Four particles with a logarithmic potential: the lowest level of each permutation symmetry

Four particles of equal mass move in the three-dimensional continuum at zero total momentum, with H = Σpᵢ²/2m + Σv(rᵢⱼ) over 6 pairs and v(r) = ln r. Units are ħ = m = 1. Functions of their positions are sorted by Young diagrams, from the symmetric [4] to the antisymmetric [1,1,1,1]. Bound the bottom E of the spectrum for each diagram. Which orderings follow?

Bounds and ranges are rounded outwards (lower ends down, upper ends up). Gaps come from the printed numbers.

Pairs. At zero total momentum H is the sum over pairs of ap² + v with a = 2/4 (Hall–Post), so an even pair is above that operator's lowest even level, and an odd pair above its lowest odd one. These are at least 0.697 and 1.294. On average, even pairs outnumber odd ones by the diagram's content, Σ(column − row).
Stars. H is also half the sum, over each choice of a central particle, of the others moving independently around it in ap² + v with a = 1/3 (Lévy-Leblond). They must fill its levels as if each column of the diagram were one kind of fermion. Let Fₙ be the sum of the lowest n states; labels such as 1p count the levels within a partial wave. A column of length n then contributes [(4 − n)Fₙ + nFₙ₋₁]/2. The lowest states are at or above 0.495 (1s) and 1.091 (1p ×3).
diagram | content | even, odd pairs | pairs: E ≥
[4] | 6 | 6, 0 | 4.182
[3,1] | 2 | 4, 2 | 5.376
[2,2] | 0 | 3, 3 | 5.973
[2,1,1] | −2 | 2, 4 | 6.570
[1,1,1,1] | −6 | 0, 6 | 7.764
Stars beat pairs for none of these; for [1,1,1,1] they give 2 F₃ ≥ 5.354.

Upper bounds come from one determinant for each column, a product that has exactly that symmetry because the columns fill nested sets of oscillator orbitals, the lowest being exp(−r²/2s), filled in the order x, y, z, xx, xy, xz, yy, …. With Q quanta, their internal kinetic energy is (Q + 4.5)/2s, and their potential energy is a sum of Talmi integrals Iₖ, the means of v in the densities r²ᵏ exp(−r²/2s). As v is concave in r², any tangent α + λr² lies above it, and that solvable problem bounds E from the same side (envelope theory). The gap to the best lower bound is relative to the trial state's kinetic energy.
diagram | Q | ⟨V⟩ | s | E ≤ | envelope: E ≤ | gap
[4] | 0 | 6I₀ | 0.75 | 4.326 | 5.433 | 4.8%
[3,1] | 1 | 4I₀ + 2I₁ | 0.917 | 5.595 | 6.637 | 7.3%
[2,2] | 2 | (11/4)I₀ + (5/2)I₁ + (3/4)I₂ | 1.08 | 6.663 | 7.640 | 23%
[2,1,1] | 2 | 2I₀ + 4I₁ | 1.08 | 6.763 | 7.640 | 6.4%
[1,1,1,1] | 3 | 6I₁ | 1.25 | 7.859 | 8.498 | 3.2%

What follows. The bounds order 9 of the 10 pairs of diagrams, through chains of these steps: [4] is below [3,1]; [3,1] is below [2,2] and [2,1,1]; [2,2] and [2,1,1] are below [1,1,1,1]. The step from [4] to [3,1] costs between 1.05 and 1.42.